Delsarte–Yudin bounds for 48 particles on the sphere S² with the soft-core repulsion 1/(1 + r³)

N = 48 classical particles lie on the unit sphere in ℝ³, and r is the chord between two. The energy E sums 1/(1 + r³) over all 1128 pairs, and E₀ is its minimum. Particles may coincide.

Bounds are rounded outwards (lower ones down, upper ones up). Gaps and the slack on the trial come from the printed bounds, and shares of the slack are rounded so that they add up.

Write 1/(1 + r³) as f(t), with t = x·y = 1 − r²/2. The zonal polynomials of S² are P₁ = t, P₂ = (3t² − 1)/2, P₃ = (5t³ − 3t)/2, P₄ = (35t⁴ − 30t² + 3)/8, P₅ = (63t⁵ − 70t³ + 15t)/8, … By the addition theorem, each structure factor S_k = 1 + (1/24) Σ_pairs P_k(t) is a sum of squares. For h = Σ c_k P_k,
E = 1152 c₀ − 24 h(1) + Σ_pairs (f − h) + 24 Σ_(k≥1) c_k S_k,
so E₀ ≥ 1152 c₀ − 24 h(1) if h ≤ f and c₁, c₂, … ≥ 0. Numerically f = 0.362 + 0.403 P₁ + 0.210 P₂ + 0.0677 P₃ + 0.00351 P₄ − 0.0142 P₅ − 0.0135 P₆ − 0.00870 P₇ + … The negative P₅ term rules out h = f.

Linear programs find h, and interval arithmetic proves h ≤ f. The dual optimum (uncertified) gives a particle w partners at each contact point t, and its first negative S_k shows the least degree worth trying next.
degree | t (w) with w ≥ 0.01 | f(t) | lower bound | next S_k ≤ −0.002 (k ≤ 30) | seconds
1 | −0.021 (47) | 0.255 | 287.8 | S₂ = −22 | 0.07
2 | −1 (11.7), 0.304 (35.3) | 0.111, 0.378 | 351.7 | S₃ = −24 | 0.06
3 | −0.648 (20.2), 0.373 (23.6), 1 (3.3) | 0.143, 0.416, 1 | 382.92 | S₄ = −5.9 | 0.04
4 | −0.69 (18.1), 0.29 (24.6), 1 (4.3) | 0.139, 0.371, 1 | 383.382 | S₇ = −3.8 | 0.05
7 | −0.724 (14.9), −0.376 (4.7), 0.318 (23.2), 1 (4.2) | 0.135, 0.18, 0.386, 1 | 383.644 | S₁₂ = −1.1 | 0.06
12 | −0.731 (14.1), −0.412 (5.4), 0.318 (23.3), 1 (4.2) | 0.134, 0.174, 0.386, 1 | 383.647 | S₁₇ = −1.6 | 0.07
17 | −0.738 (12.9), −0.584 (2.5), −0.375 (4.2), 0.319 (23.2), 1 (4.2) | 0.134, 0.151, 0.18, 0.386, 1 | 383.655 | – | 0.08

The best of 300 descents puts the particles on 9 sites, to within r = 0.02: 4 sites holding 6, 4 sites holding 5 and 1 site holding 4. Pairs of sites lie at t = −0.743 (×8), −0.721 (×2), −0.642 (×4), −0.176 (×2), 0.140 (×4), 0.263 (×8), 0.374 (×4), 0.412 (×4). Its S_k start 0.00035, 0.0079, 0.0017, 2.1, 18, 3.8, 0.40. Its verified energy gives 383.655 ≤ E₀ ≤ 384.254. Random positions average 408.22, so the correlation energy (the amount that the upper bound saves) is 23.97. Relative to the correlation energy, the gap is 402% at degree 1, 136% at 2, 5.6% at 3, 3.6% at 4, 2.5% at 7, 2.5% at 12 and 2.5% at 17.

A short certificate is exactly
h = 0.353856 + 0.38646 P₁ + 0.19103 P₂ + 0.06079 P₃ + 0.00457 P₄ + 0.00329 P₇,
with h ≤ f proved on 28 subintervals. It has h(1) = 0.999996 against f(1) = 1, so E₀ ≥ 383.642. Its slack on the trial is 0.612. From unrounded values, the S_k supply 49.9% of that, including S₂ (5.9%), S₄ (37.9%) and S₇ (5.2%). The table shares out the rest, assigning the trial's pairs to the nearest local minimum of f − h.
t | P₁, P₂, P₃, P₄, P₇ | f | h | pairs | share of slack
−0.724 | −0.724, 0.286, 0.137, −0.389, −0.068 | 0.135089 | 0.135089 | 392 | 1.6%
−0.377 | −0.377, −0.287, 0.432, −0.07, 0.071 | 0.179523 | 0.179520 | 50 | 4.1%
0.318 | 0.318, −0.348, −0.397, 0.041, −0.195 | 0.385651 | 0.385647 | 580 | 44.3%
1 | 1, 1, 1, 1, 1 | 1.000000 | 0.999996 | 106 | 0.1%

The same h gives E₀ ≥ 0.176928N² − 0.499998N for every N.
N | lower | trial's sites × occupancy | upper
46 | 351.379 | 2×6 + 6×5 + 1×4 | 352.033
47 | 367.334 | 2×6 + 7×5 | 367.996
48 | 383.642 | 4×6 + 4×5 + 1×4 | 384.254
49 | 400.304 | 2×6 + 6×5 + 1×4 + 1×3 | 401.138
50 | 417.320 | 6×6 + 2×5 + 1×4 | 417.910

Must particles come close? If all pairs have r ≥ r₀, h ≤ f is only needed there, and degree 30 gives E ≥ 383.684 for r₀ = 0.02, E ≥ 383.831 for r₀ = 0.05 and E ≥ 384.400 for r₀ = 0.1. The last exceeds the upper bound, so every ground state has a pair with r < 0.1.